Cluster expansion of a lattice gas on the centred rectangular lattice: how to share the energy among clusters

The infinite centred rectangular lattice consists of the integer points (x, y) with x + y even, with metric R² = x² + 2y². Each site has an occupation n = 0 or 1, and H = Σ V nᵢnⱼ + Σ W nᵢnⱼnₖ − Σ μ nᵢ, counting each pair once, with couplings labelled by symmetry class. W acts on every image of the triangle (0,0), (2,0), (1,1) (2 per site).

class | R² | example | pairs per site
1 | 3 | (0,0) to (1,1) | 2
2 | 4 | (0,0) to (2,0) | 1

Bound the ground-state energy per site, E₀, for (V₁, V₂, W, μ) = (4, 2, 1, 9), (4, 4, 2, 9) and (10, 10, −1, 42).

With spatial averages θ = ⟨n⟩, P = ⟨nᵢnⱼ⟩ and T = ⟨nᵢnⱼnₖ⟩, the energy per site is E = 2V₁P₁ + V₂P₂ + 2WT − μθ. If a cluster's energy ε averages to E over its symmetry images, then E₀ ≥ min ε. Equal shares divide each coefficient by the number of such terms in the cluster. Optimized shares, from a linear program, move weight between terms that are congruent under the lattice's symmetries. Consistent marginals also allow differences of congruent products that are not in H, which average to zero too. Every bound is checked exactly on all states. The clusters need not be nested, and a site's letter also stands for its value.

sites | cluster | terms in θ, P₁, P₂, T | states up to symmetry
4 | a (1,−1), b (0,0), c (2,0), d (1,1) | 4, 4, 1, 2 | 9
5 | a (−2,0), b (0,0), c (2,0), d (−1,1), e (1,1) | 5, 4, 3, 3 | 20
7 | a (0,0), b (2,0), c (−1,1), d (1,1), e (3,1), f (0,2), g (2,2) | 7, 8, 4, 6 | 48
10 | a (−2,0), b (0,0), c (2,0), d (−3,1), e (−1,1), f (1,1), g (3,1), k (−2,2), l (0,2), m (2,2) | 10, 12, 7, 10 | 312
12 | a (0,−2), b (2,−2), c (−1,−1), d (1,−1), e (3,−1), f (0,0), g (2,0), k (−1,1), l (1,1), m (3,1), o (0,2), p (2,2) | 12, 16, 7, 12 | 1104

The 4-site cluster can be checked by hand. The table below lists its states up to symmetry, with their sums of the terms in θ, P₁, P₂, T, and their energies.
For (4, 2, 1, 9), equal shares for (θ, P₁, P₂, T) are (−9/4, 2, 2, 1), which gives ε₁ ≥ −9/2. Adding (1/2)(a + d) − (1/2)(b + c), which averages to 0, gives ε₁′ ≥ −7/2.
For (4, 4, 2, 9), equal shares are (−9/4, 2, 4, 2), which gives ε₂ ≥ −9/2. Adding (3/4)(a + d) − (3/4)(b + c), which averages to 0, gives ε₂′ ≥ −3.
For (10, 10, −1, 42), equal shares are (−21/2, 5, 10, −1), which gives ε₃ ≥ −43/2. Adding (7/2)(a + d) − (7/2)(b + c), which averages to 0, gives ε₃′ ≥ −18.

abcd | sums of its terms | 4ε₁ | 4ε₁′ | 4ε₂ | 2ε₂′ | 2ε₃ | ε₃′
0000 | 0, 0, 0, 0 | 0 | 0 | 0 | 0 | 0 | 0
0001 | 1, 0, 0, 0 | −9 | −7 | −9 | −3 | −21 | −7
0010 | 1, 0, 0, 0 | −9 | −11 | −9 | −6 | −21 | −14
0011 | 2, 1, 0, 0 | −10 | −10 | −10 | −5 | −32 | −16
0110 | 2, 0, 1, 0 | −10 | −14 | −2 | −4 | −22 | −18
0111 | 3, 2, 1, 1 | 1 | −1 | 13 | 5 | −25 | −16
1001 | 2, 0, 0, 0 | −18 | −14 | −18 | −6 | −42 | −14
1011 | 3, 2, 0, 0 | −11 | −9 | −11 | −4 | −43 | −18
1111 | 4, 4, 1, 2 | 12 | 12 | 28 | 14 | −28 | −14

For (4, 2, 1, 9), take particles only where x ≡ 0 mod 2 (2-site cell). Its moments (θ, P₁, P₂, T) are (1/2, 0, 1/2, 0), so E₀ ≤ −7/2. The table gives a lowest state of each cluster under equal shares, and its lower bounds. Gaps, in brackets, are relative to the ordering energy (a uniformly random configuration’s energy minus this one’s), −7/4 + 7/2 = 7/4. Consistent marginals gain nothing over optimized shares on these clusters.

sites | lowest state | equal | optimized
4 | 1001 | −9/2 (57%) | −7/2
5 | 11100 | −61/15 (32%) | −7/2
7 | 1100011 | −29/7 (37%) | −7/2
10 | 1110000111 | −149/35 (43%) | −7/2
12 | 011000110001 | −15/4 (14%) | −7/2

So E₀ = −7/2. On 4 sites equal shares pick 1001, which, averaged over the cluster's symmetries, gives ⟨b⟩ = 0 but ⟨a⟩ = 1, although these are congruent.

For (4, 4, 2, 9), take particles only where x ≡ 0 mod 3 (3-site cell). Its moments are (1/3, 0, 0, 0), so E₀ ≤ −3. Gaps, in brackets, are relative to the ordering energy, −1 + 3 = 2. Consistent marginals gain nothing over optimized shares on these clusters.

sites | lowest state | equal | optimized
4 | 1001 | −9/2 (75%) | −3
5 | 00110 | −18/5 (30%) | −3
7 | 0110001 | −27/7 (43%) | −3
10 | 0101001010 | −18/5 (30%) | −3
12 | 011000110001 | −15/4 (38%) | −3

So E₀ = −3.

For (10, 10, −1, 42), take vacancies only where x ≡ 0 mod 3 (3-site cell). Its moments are (2/3, 1/3, 1/3, 0), so E₀ ≤ −18. Gaps, in brackets, are relative to the ordering energy, −55/4 + 18 = 17/4. Consistent marginals gain nothing over optimized shares on these clusters.

sites | lowest state | equal | optimized
4 | 1011 | −43/2 (82%) | −18
5 | 10111 | −304/15 (53%) | −18
7 | 1110111 | −21 (71%) | −18
10 | 1111001111 | −2228/105 (76%) | −18
12 | 111010110111 | −148/7 (74%) | −18

So E₀ = −18.

The linear programs for the two largest clusters took 0.1 s on 10 sites and 0.6 s on 12 sites.